Testing a local energy checked on a grid for a cosh-type well in two-dimensional hyperbolic space

(a) A particle in two-dimensional hyperbolic space of curvature −1 has H = −∇² + V with V = cosh⁴r + 4 sech²r − 4 sech⁶r (ħ²/2m = 1), where r is the distance from a fixed point. E₀ is its lowest energy. The ground state has no node, so work among radial states. Here ∇²ψ = ψ″ + ψ′ coth r, with weight sinh r. Put y = sech²r ∈ (0, 1], so that y′ = −2y tanh r, tanh²r = 1 − y and V = 1/y² + 4y − 4y³. Let C be the least value of Hξ/ξ at y = 1/3, 2/3 and 1, where ξ > 0 has −ξ′/ξ = (2/(3y) + 2) tanh r. Prove or refute the claim E₀ ≥ C.
(b) As in (a), with V = cosh⁴r + 4 sech²r − 8 sech⁶r (which becomes 1/y² + 4y − 8y³) and −ξ′/ξ = 4 tanh r.

Bounds are rounded outwards (lower ones down, upper ones up), and in the proof C is rounded towards E₀. Gaps and percentages come from the rounded numbers as printed.

(a) The local energy is 1/y² + 4y − 4y³ + (2/y + 4/3 + 2y) − (4/(9y²) + 20/(9y) + 4/3 − 4y) = 5/(9y²) − 2/(9y) + 10y − 4y³, with the values
  y = 1/3: 5 − 2/3 + 10/3 − 4/27 = 203/27
  y = 2/3: 5/4 − 1/3 + 20/3 − 32/27 = 691/108
  y = 1: 5/9 − 2/9 + 10 − 4 = 19/3
so C = 19/3 < 6.334. But at y = 1/2 it is 20/9 − 4/9 + 5 − 1/2 = 113/18, which is lower, so Barta's inequality with ξ does not give C.

For real W(r), integrating ‖ψ′ + Wψ‖² by parts gives H = A†A + U, with A = d/dr + W and U = V + div W − W², where div W = W′ + W coth r. As A†A ≥ 0, E₀ ≥ inf U, and a number lies under U if the difference can be written with no negative term. With W = (a/y + b + ky²) tanh r, U = (1 − a²)/y² + (a² − 2ab + 3a)/y + 2ab − b² − a + b + (−2ak + b² + b + 4)y + (2ak − 2bk − 3k)y² + (2bk + 5k − 4)y³ − k²y⁴ + k²y⁵, and inf U is largest near a = 1.00, b = 1.36 and k = 0.387. For W = (1/y + 17/12 + y²/3) tanh r,
  div W = 3/y + 5/12 + 17y/12 − y² + 5y³/3 and W² = 1/y² + 11/(6y) − 119/144 − 193y/144 + 5y²/18 − 17y³/18 + y⁴/9 − y⁵/9
  U = 7/(6y) + 179/144 + 973y/144 − 23y²/18 − 25y³/18 − y⁴/9 + y⁵/9
  y(U − 103/16) = 7/6 − 187y/36 + 973y²/144 − 23y³/18 − 25y⁴/18 − y⁵/9 + y⁶/9 = (y − 1/2)²[(1 − y)[y(1 − y)(2/9 + y/9) + 13y/12 + 4] + 5/32] + (25/96)(y − 7/10)² ≥ 0
so E₀ ≥ 103/16 > 6.437. That exceeds C, so the claim is true here.

Upper bound. The mean energy of any trial state is at least E₀. The state ψ = (sech r)^a has ⟨yⁿ⁺¹⟩/⟨yⁿ⟩ = (2a + 2n − 1)/(2a + 2n + 1), and kinetic energy 2a²/(2a + 1). So ⟨H⟩ = 2a²/(2a + 1) + (2a − 1)/(2a − 5) + 4(2a − 1)/(2a + 1) − 4(2a − 1)/(2a + 5), which has a minimum near a = 3.99, and a = 4 gives E₀ ≤ 32/9 + 7/3 + 28/9 − 28/13 = 89/13 < 6.847.

A more flexible state does better. Take ψ = (1 − y/2)φ with φ = (sech r)^(9/2), so that ψ′/φ = (13y/4 − 9/2) tanh r. Averaging over the normalized φ², ⟨yⁿ⁺¹⟩/⟨yⁿ⟩ = (n + 4)/(n + 5), so ⟨1/y²⟩ = 2, ⟨1/y⟩ = 4/3, ⟨y⟩ = 4/5, ⟨y²⟩ = 2/3, ⟨y³⟩ = 4/7, ⟨y⁴⟩ = 1/2 and ⟨y⁵⟩ = 4/9. Then
  norm = ⟨1 − y + y²/4⟩ = 1 − 4/5 + 1/6 = 11/30
  kinetic = ⟨81/4 − 99y/2 + 637y²/16 − 169y³/16⟩ = 81/4 − 198/5 + 637/24 − 169/28 = 971/840
  potential = ⟨1/y² − 1/y + 1/4 + 4y − 4y² − 3y³ + 4y⁴ − y⁵⟩ = 2 − 4/3 + 1/4 + 16/5 − 8/3 − 12/7 + 2 − 4/9 = 1627/1260
and E₀ ≤ (971/840 + 1627/1260)/(11/30) = 881/132 < 6.675.

So 6.437 ≤ E₀ ≤ 6.675, a gap of 4.3% of the zero-point energy (5.55). Numerically (uncertified) E₀ ≈ 6.5520. On the same scale the lower bound misses it by 2.1%, and the upper bounds 6.847 and 6.675 by 5.3% and 2.2%. C ≈ 6.3333 lies below the numerical E₀ by 3.9% of that scale.

(b) The local energy is 1/y² + 4y − 8y³ + (4 + 4y) − (16 − 16y) = 1/y² − 12 + 24y − 8y³, with the values
  y = 1/3: 9 − 12 + 8 − 8/27 = 127/27
  y = 2/3: 9/4 − 12 + 16 − 64/27 = 419/108
  y = 1: 1 − 12 + 24 − 8 = 5
so C = 419/108 < 3.88. But at y = 1/2 it is 4 − 12 + 12 − 1 = 3, which is lower, so Barta's inequality with ξ does not give C.

With W = a tanh r, U = 1/y² + a − a² + (a² + a + 4)y − 8y³, and inf U is largest near a = 3.52. For W = (7/2) tanh r,
  div W = 7/2 + 7y/2 and W² = 49/4 − 49y/4
  U = 1/y² − 35/4 + 79y/4 − 8y³
  y²(U − 4) = 1 − 51y²/4 + 79y³/4 − 8y⁵ = (1 − y)[y(y − 1/2)²(16 + 8y) + (9/4)(y − 2/3)²] ≥ 0
so E₀ ≥ 4. That exceeds C, so the claim is true here.

Upper bound. The state ψ = (sech r)^a has ⟨yⁿ⁺¹⟩/⟨yⁿ⟩ = (2a + 2n − 1)/(2a + 2n + 1), and kinetic energy 2a²/(2a + 1). So ⟨H⟩ = 2a²/(2a + 1) + (2a − 1)/(2a − 5) + 4(2a − 1)/(2a + 1) − 8(2a − 1)/(2a + 5), which has a minimum near a = 4.27, and a = 4 gives E₀ ≤ 32/9 + 7/3 + 28/9 − 56/13 = 61/13 < 4.70.

A more flexible state does better. Take ψ = (1 − y/2)φ with φ = (sech r)^(29/6), so that ψ′/φ = (41y/12 − 29/6) tanh r. Averaging over the normalized φ², ⟨yⁿ⁺¹⟩/⟨yⁿ⟩ = (3n + 13)/(3n + 16), so ⟨1/y²⟩ = 13/7, ⟨1/y⟩ = 13/10, ⟨y⟩ = 13/16, ⟨y²⟩ = 13/19, ⟨y³⟩ = 13/22, ⟨y⁴⟩ = 13/25 and ⟨y⁵⟩ = 13/28. Then
  norm = ⟨1 − y + y²/4⟩ = 1 − 13/16 + 13/76 = 109/304
  kinetic = ⟨841/36 − 1015y/18 + 6437y²/144 − 1681y³/144⟩ = 841/36 − 13195/288 + 83681/2736 − 21853/3168 = 6181/5016
  potential = ⟨1/y² − 1/y + 1/4 + 4y − 4y² − 7y³ + 8y⁴ − 2y⁵⟩ = 13/7 − 13/10 + 1/4 + 13/4 − 52/19 − 91/22 + 104/25 − 13/14 = 15192/36575
and E₀ ≤ (6181/5016 + 15192/36575)/(109/304) < 4.60.

So 4.00 ≤ E₀ ≤ 4.60, a gap of 8.0% of the zero-point energy (7.53). Numerically (uncertified) E₀ ≈ 4.533. On the same scale the lower bound misses it by 7.1%, and the upper bounds 4.70 and 4.60 by 2.2% and 0.89%. C ≈ 3.880 lies below the numerical E₀ by 8.7% of that scale.